Bound states of a network with seven attractive vertices and two leads

The wires are AB, AC, AD, BL, CE, CF, DJ, EH, EM, FG, GJ, HI, HL, IK, IL, KM of length 1. Half-infinite leads start at E and M. A continuous ψ has the energy ∫ψ′² + Σαψ(vertex)², with α = −2 at B, C, D, F, G, J and K; α = 0 at A, E, H, I, L and M. Count the levels λ = −κ² below the continuum, and bound them.

Bounds on λ and κ are rounded outwards (lower ones down, upper ones up), and for the supersolution κ coth κℓ is rounded down and κ/sinh κℓ up. Percentages and factors come from the printed bounds, and are rounded up.

For given vertex values, named after the vertices, the least energy is approached with ψ linear on the wires and nearly constant on the leads:

3A² + C² + 3E² + 3H² + 3I² + 3L² + 2M² − 2AB − 2AC − 2AD − 2BL − 2CE − 2CF − 2DJ − 2EH − 2EM − 2FG − 2GJ − 2HI − 2HL − 2IK − 2IL − 2KM
= 2(M − E/2 − K/2)² − (1/2)(K + E + 2I)² + 3(A − B/3 − C/3 − D/3)² − (1/3)(B + C + D + 3L)² + (C − E − F + L)² − (F + E + G − L)² + 3(E + G/3 − H/3 + I/3)² + (8/3)(H + G/8 − I/4 − 3L/8)² + (9/2)(I − G/18 − 5L/18)² + (11/18)(G − 18J/11 − 17L/11)² − (18/11)(J + 11D/18 + 17L/18)² + (11/18)(D + 35L/11)² − (10/11)L².

With five negative squares, there are exactly five negative levels.

Cutting every wire at its midpoint lowers all levels, and forcing ψ = 0 at a vertex's neighbours raises the lowest. Either way, each attractive vertex is left at the centre of a star, whose κ solves one equation.

vertex | cut star | pinned star
B, D, F, G, J, K | κ[2 tanh(κ/2)] = 2, κ ≤ 1.544 | unbound: Σ1/ℓ = 2 ≥ 2
C | κ[3 tanh(κ/2)] = 2, κ ≤ 1.223 | unbound: Σ1/ℓ = 3 ≥ 2

So λ₁ ≥ −2.39. No pinned star binds, though the network does.

For given vertex values, the least energy plus κ²∫ψ² is a quadratic form. Its matrix Q has the diagonal α + κ×(leads) + Σκ coth κℓ and the off-diagonals −κ/sinh κℓ. At κ = 1.45, (κ coth κℓ, κ/sinh κℓ) is (1.618, 0.720) for ℓ = 1. Rounded down and applied to (8, 6, 12, 34, 2, 37, 51, 1, 1, 50, 2, 2, 1), Q gives

A: 4.854×8 − 0.720×(6 + 12 + 34) = 1.392
B: 1.236×6 − 0.720×(8 + 2) = 0.216
C: 2.854×12 − 0.720×(8 + 2 + 37) = 0.408
D: 1.236×34 − 0.720×(8 + 50) = 0.264
E: 6.304×2 − 0.720×(12 + 1 + 1) = 2.528
F: 1.236×37 − 0.720×(12 + 51) = 0.372
G: 1.236×51 − 0.720×(37 + 50) = 0.396
H: 4.854×1 − 0.720×(2 + 1 + 2) = 1.254
I: 4.854×1 − 0.720×(1 + 2 + 2) = 1.254
J: 1.236×50 − 0.720×(34 + 51) = 0.6
K: 1.236×2 − 0.720×(1 + 1) = 1.032
L: 4.854×2 − 0.720×(6 + 1 + 1) = 3.948
M: 4.686×1 − 0.720×(2 + 2) = 1.806

Such a positive vector with no negative row (a supersolution) makes Q positive semidefinite, so λ₁ ≥ −2.1025. In general Q has one negative pivot for each level below −κ². Take the pivots from A to M.

At κ = 1.444 they are 4.84, 1.12, 2.73, 1.11, 6.09, 1.03, 0.723, 4.76, 4.73, 0.0071, 1.12, 3.48, 4.04, and at 1.443 the negative one is L's −3.6, so −2.0852 ≤ λ₁ ≤ −2.0822.
At κ = 1.054 they are 4.04, 0.518, 1.81, 0.430, 4.68, 0.240, −2.22, 3.89, 3.86, 0.030, 0.509, 0.059, 0.411, and at 1.053 the negative ones are G's −2.3 and L's −1.1, so −1.1110 ≤ λ₂ ≤ −1.1088.
At κ = 0.936 they are 3.83, 0.356, 1.52, 0.186, 4.11, −0.209, 4.16, 3.66, 3.62, −1.64, 0.345, 0.694, 0.046, and at 0.935 the negative ones are F's −0.22, J's −1.7 and M's −0.0082, so −0.8761 ≤ λ₃ ≤ −0.8742.
At κ = 0.831 they are 3.66, 0.222, 1.23, −0.143, 4.53, 0.478, −1.23, 3.48, 3.43, 3.31, 0.208, −3.63, 0.028, and at 0.83 the negative ones are D's −0.15, G's −1.3, L's −3.7 and M's −0.0066, so −0.6906 ≤ λ₄ ≤ −0.6889.
At κ = 0.147 they are 3.02, −0.314, 1.04, 0.029, 2.20, −1.37, 0.737, 2.57, 2.64, −37.0, −0.362, 0.762, 0.010, and at 0.146 the negative ones are B's −0.31, F's −1.4, J's −37, K's −0.36 and M's −0.048, so −0.02161 ≤ λ₅ ≤ −0.02131.

Against those upper bounds, κ² of the deepest cut stars overstates the binding energies by at most 15%, a factor of 2.2, a factor of 2.8, a factor of 3.5 and a factor of 112, and the supersolution, with κ set just above the numerical ground state's, overstates the first by at most 0.98%.

With R the inverse of the zero-energy form's matrix, changing one α by −1/Rᵥᵥ makes that form singular, and a level passes through zero.

vertex | α | Rᵥᵥ | the count becomes
A | 0 | −11/10 | 4 for α ≥ 10/11 ≈ 0.909
B | −2 | −89/10 | 4 for α ≥ −168/89 ≈ −1.89
C | −2 | −19/2 | 4 for α ≥ −36/19 ≈ −1.89
D | −2 | −19/2 | 4 for α ≥ −36/19 ≈ −1.89
E | 0 | −9/10 | 4 for α ≥ 10/9 ≈ 1.11
F | −2 | −11/10 | 4 for α ≥ −12/11 ≈ −1.09
G | −2 | −19/2 | 4 for α ≥ −36/19 ≈ −1.89
H | 0 | 2/5 | 6 for α < −5/2
I | 0 | 0 | 5 for every α
J | −2 | −11/10 | 4 for α ≥ −12/11 ≈ −1.09
K | −2 | −9/10 | 4 for α ≥ −8/9 ≈ −0.889
L | 0 | −11/10 | 4 for α ≥ 10/11 ≈ 0.909
M | 0 | 0 | 5 for every α